Order of two Bloch levels at K in a hexagonal lattice with space group P6₃/mmc

A particle in the infinite continuum has H = −∇² + V, with

V = −0.1 C₁
C₁ = [sin x − sin y − sin(x − y)] sin z

The coordinates are the phases bᵢ·r of the cell's reciprocal basis, so ∇² = ∂x² + ∂x∂y + ∂y² + 0.5∂z², with energies in units of ħ²b₁²/2m. Reciprocal vectors G = (h, j, l) have integer entries, and |G|² = h² + hj + j² + 0.5l².

At Bloch vectors ±k, with k = (1/3, 1/3, 0), sector A is even under (x, y, z) → (x, y, −z + π) and (x, x − y, −z + π), and odd under (−x, −x + y, z + π). Sector B is even under (−x, −x + y, z + π), and odd under (−x + y, y, z) and (−y, −x, −z + π). Bound their lowest levels, E_A and E_B, and Δ = E_B − E_A.

Bounds are rounded outwards (lower ones down, upper ones up). Percentages, and bounds on Δ for this V, come from the printed numbers.

Term by term V ≥ −(0.1×3) = −0.3, and subdividing the cell proves V ≥ v = −0.26.

Sector A has symmetrized waves of kinetic energy 1/3, 5/6, 5/6, …, of which twelve are needed.

function | kinetic energy t | mean square
f₁ = sin(2x/3 − y/3) + sin(x/3 + y/3) | 1/3 | 1
f₂ = cos(2x/3 − y/3) sin z + cos(x/3 + y/3) sin z | 5/6 | 1/2
f₃ = cos(x/3 − 2y/3) sin z | 5/6 | 1/4
f₄ = sin(4x/3 − 2y/3) + sin(2x/3 + 2y/3) | 4/3 | 1
f₅ = cos(4x/3 − 2y/3) sin z + cos(2x/3 + 2y/3) sin z | 11/6 | 1/2
f₆ = cos(2x/3 − 4y/3) sin z | 11/6 | 1/4
f₇ = sin(4x/3 − 5y/3) − sin(x/3 − 5y/3) | 7/3 | 1
f₈ = sin(2x/3 − y/3) cos 2z + sin(x/3 + y/3) cos 2z | 7/3 | 1/2
f₉ = cos(5x/3 − y/3) sin z + cos(4x/3 + y/3) sin z | 17/6 | 1/2
f₁₀ = cos(5x/3 − 4y/3) sin z + cos(x/3 + 4y/3) sin z | 17/6 | 1/2
f₁₁ = sin(4x/3 − 2y/3) cos 2z + sin(2x/3 + 2y/3) cos 2z | 10/3 | 1/2
f₁₂ = sin(4x/3 − 5y/3) cos 2z − sin(x/3 − 5y/3) cos 2z | 13/3 | 1/2

C₁f₁ = (1/2) f₂ − f₃ + (1/2) f₅ − f₆ − (1/2) f₉ + (1/2) f₁₀
Vf₁ = −0.05 f₂ + 0.1 f₃ − 0.05 f₅ + 0.1 f₆ + 0.05 f₉ − 0.05 f₁₀
C₁f₃ = −(1/4) f₁ + (1/4) f₄ − (1/4) f₇ + (1/4) f₈ − (1/4) f₁₁ + (1/4) f₁₂
Vf₃ = 0.025 f₁ − 0.025 f₄ + 0.025 f₇ − 0.025 f₈ + 0.025 f₁₁ − 0.025 f₁₂

So f₁ has energy θ = 1/3, and squared couplings (after normalization) w₂ = 0.05²/2 = 0.00125, w₃ = 0.1²/4 = 0.0025, w₅ = 0.05²/2 = 0.00125, w₆ = 0.1²/4 = 0.0025, w₉ = 0.05²/2 = 0.00125 and w₁₀ = 0.05²/2 = 0.00125. Orthogonal to f₁ and f₃, H ≥ t + v ≥ 5/6 − 0.26 = 43/75. So E = 0.3193 is a lower bound if the Schur complement of H − E on f₁ and f₃ is nonnegative. Each other function lowers that by at most the product of its couplings over t + v − E, which leaves [[a, b], [b, c]], with
a = 421/30000 − 0.00125/(7621/30000) − 0.00375/(37621/30000) − 0.0025/(67621/30000) ≥ 0.00501
c = 15421/120000 − 0.000625/(22621/30000) − 0.0009375/(52621/30000) − 0.0003125/(82621/30000) − 0.0003125/(112621/30000) ≥ 0.12694
b = 0.025
As a > 0 and ac ≥ b², E_A ≥ 0.3193. From above, f₁ + u f₃ has energy (1/3 + 0.05 u + (5/24) u²)/(1 + 0.25 u²), and u = −0.2 gives E_A ≤ 0.3284.

Sector B starts at t = 1/3, 4/3, 7/3, …, of which 13 are needed.

function | t | mean square
g₁ = sin(2x/3 − y/3) − sin(x/3 − 2y/3) − sin(x/3 + y/3) | 1/3 | 3/2
g₂ = sin(4x/3 − 2y/3) − sin(2x/3 − 4y/3) − sin(2x/3 + 2y/3) | 4/3 | 3/2
g₃ = sin(5x/3 − 4y/3) + sin(5x/3 − y/3) − sin(4x/3 − 5y/3) − sin(4x/3 + y/3) − sin(x/3 − 5y/3) − sin(x/3 + 4y/3) | 7/3 | 3
g₄ = [sin(2x/3 − y/3) − sin(x/3 − 2y/3) − sin(x/3 + y/3)] cos 2z | 7/3 | 3/4
g₅ = [cos(5x/3 − 4y/3) − cos(5x/3 − y/3) − cos(4x/3 − 5y/3) + cos(4x/3 + y/3) + cos(x/3 − 5y/3) − cos(x/3 + 4y/3)] sin z | 17/6 | 3/2
g₆ = [sin(4x/3 − 2y/3) − sin(2x/3 − 4y/3) − sin(2x/3 + 2y/3)] cos 2z | 10/3 | 3/4
g₇ = sin(7x/3 − 5y/3) + sin(7x/3 − 2y/3) − sin(5x/3 − 7y/3) − sin(5x/3 + 2y/3) − sin(2x/3 − 7y/3) − sin(2x/3 + 5y/3) | 13/3 | 3
g₈ = [sin(5x/3 − 4y/3) + sin(5x/3 − y/3) − sin(4x/3 − 5y/3) − sin(4x/3 + y/3) − sin(x/3 − 5y/3) − sin(x/3 + 4y/3)] cos 2z | 13/3 | 3/2
g₉ = sin(8x/3 − 4y/3) − sin(4x/3 − 8y/3) − sin(4x/3 + 4y/3) | 16/3 | 3/2
g₁₀ = sin(8x/3 − 7y/3) + sin(8x/3 − y/3) − sin(7x/3 − 8y/3) − sin(7x/3 + y/3) − sin(x/3 − 8y/3) − sin(x/3 + 7y/3) | 19/3 | 3
g₁₁ = [sin(7x/3 − 5y/3) + sin(7x/3 − 2y/3) − sin(5x/3 − 7y/3) − sin(5x/3 + 2y/3) − sin(2x/3 − 7y/3) − sin(2x/3 + 5y/3)] cos 2z | 19/3 | 3/2
g₁₂ = [sin(8x/3 − 4y/3) − sin(4x/3 − 8y/3) − sin(4x/3 + 4y/3)] cos 2z | 22/3 | 3/4
g₁₃ = [sin(8x/3 − 7y/3) + sin(8x/3 − y/3) − sin(7x/3 − 8y/3) − sin(7x/3 + y/3) − sin(x/3 − 8y/3) − sin(x/3 + 7y/3)] cos 2z | 25/3 | 3/2

C₁g₁ = (1/2) g₅
Vg₁ = −0.05 g₅
C₁g₅ = (1/2) g₁ + (1/2) g₂ − (1/4) g₃ − (1/2) g₄ − (1/2) g₆ − (1/4) g₇ + (1/4) g₈ + (1/2) g₉ − (1/4) g₁₀ + (1/4) g₁₁ − (1/2) g₁₂ + (1/4) g₁₃
Vg₅ = −0.05 g₁ − 0.05 g₂ + 0.025 g₃ + 0.05 g₄ + 0.05 g₆ + 0.025 g₇ − 0.025 g₈ − 0.05 g₉ + 0.025 g₁₀ − 0.025 g₁₁ + 0.05 g₁₂ − 0.025 g₁₃

Here θ = 1/3, and w₅ = 0.05² = 0.0025. Keeping g₁ and g₅, with E = 0.3323 below 4/3 − 0.26:
a = 31/30000
c = 75031/30000 − 0.0025/(22231/30000) − 0.0025/(52231/30000) − 0.00125/(82231/30000) − 0.001875/(112231/30000) − 0.0025/(142231/30000) − 0.001875/(172231/30000) − 0.00125/(202231/30000) − 0.000625/(232231/30000) ≥ 2.49414
b = −0.05
As a > 0 and ac ≥ b², E_B ≥ 0.3323. From above, g₁ + u g₅ has energy (1/3 − 0.1 u + (17/6) u²)/(1 + u²), and u = 0.02 gives E_B ≤ 0.3324.

So far 0.0039 ≤ Δ ≤ 0.0131, which already puts A lower. Now let P project on a sector's n functions of least kinetic energy, listed above or not. Ritz's upper bound ignores the rest. Schur's lower bound keeps the couplings to them, but lowers V to −0.26 among them. Aronszajn's lowers W = V + 0.26 ≥ 0 to WP(PWP)⁻¹PW, and also bounds the second level, which Temple's inequality needs.

sector | n | Ritz (upper) | Schur | Aronszajn | Temple | (upper − best lower)/splitting | time
A | 1 | 0.334 | 0.314 | 0.315 | 0.291 | 191% | 4 ms
A | 3 | 0.3260 | 0.3217 | 0.3218 | 0.3132 | 42% | 5 ms
A | 10 | 0.3234 | 0.3222 | 0.3222 | 0.3183 | 12% | 5 ms
A | 25 | 0.3223785 | 0.3223773 | 0.3223773 | 0.3223667 | 0.012% | 7 ms
A | 57 | 0.32237741 | 0.32237740 | 0.32237740 | 0.32237739 | 0.00010% | 11 ms
B | 1 | 0.3334 | 0.3322 | 0.3322 | 0.3299 | 12% | 4 ms
B | 4 | 0.3334 | 0.3322 | 0.3322 | 0.3308 | 12% | 5 ms
B | 9 | 0.33233188 | 0.33233142 | 0.33233143 | 0.33232936 | 0.0045% | 5 ms
B | 21 | 0.33233145 | 0.33233144 | 0.33233144 | 0.33233144 | 0.00010% | 5 ms

Hence 0.00995403 ≤ Δ ≤ 0.00995405, and A is lower. Among all the levels at this k (uncertified), E_A is shared by bands 1 and 2 and E_B is band 3.

First-order perturbation theory gives Δ = 0, missing the splitting. Second order gives 1/3 − 0.00375/0.5 − 0.00375/1.5 − 0.0025/2.5 ≈ 0.3223333 for A, which is provably too low, by about 0.44% of |Δ|. For B it gives 1/3 − 0.0025/2.5 ≈ 0.3323333, which is provably too high, by about 0.019% of |Δ|.

With λV in place of V, the two unrounded second-order sums predict Δ ≈ 0.01 λ².

λ | predicted | certified Δ
−1 | 0.0100 | [0.00995, 0.00996]
0.25 | 0.000625 | [0.000624, 0.000625]
0.5 | 0.00250 | [0.00249, 0.00250]
1 | 0.0100 | [0.00995, 0.00996]
2 | 0.0400 | [0.0392, 0.0393]
4 | 0.160 | [0.149, 0.150]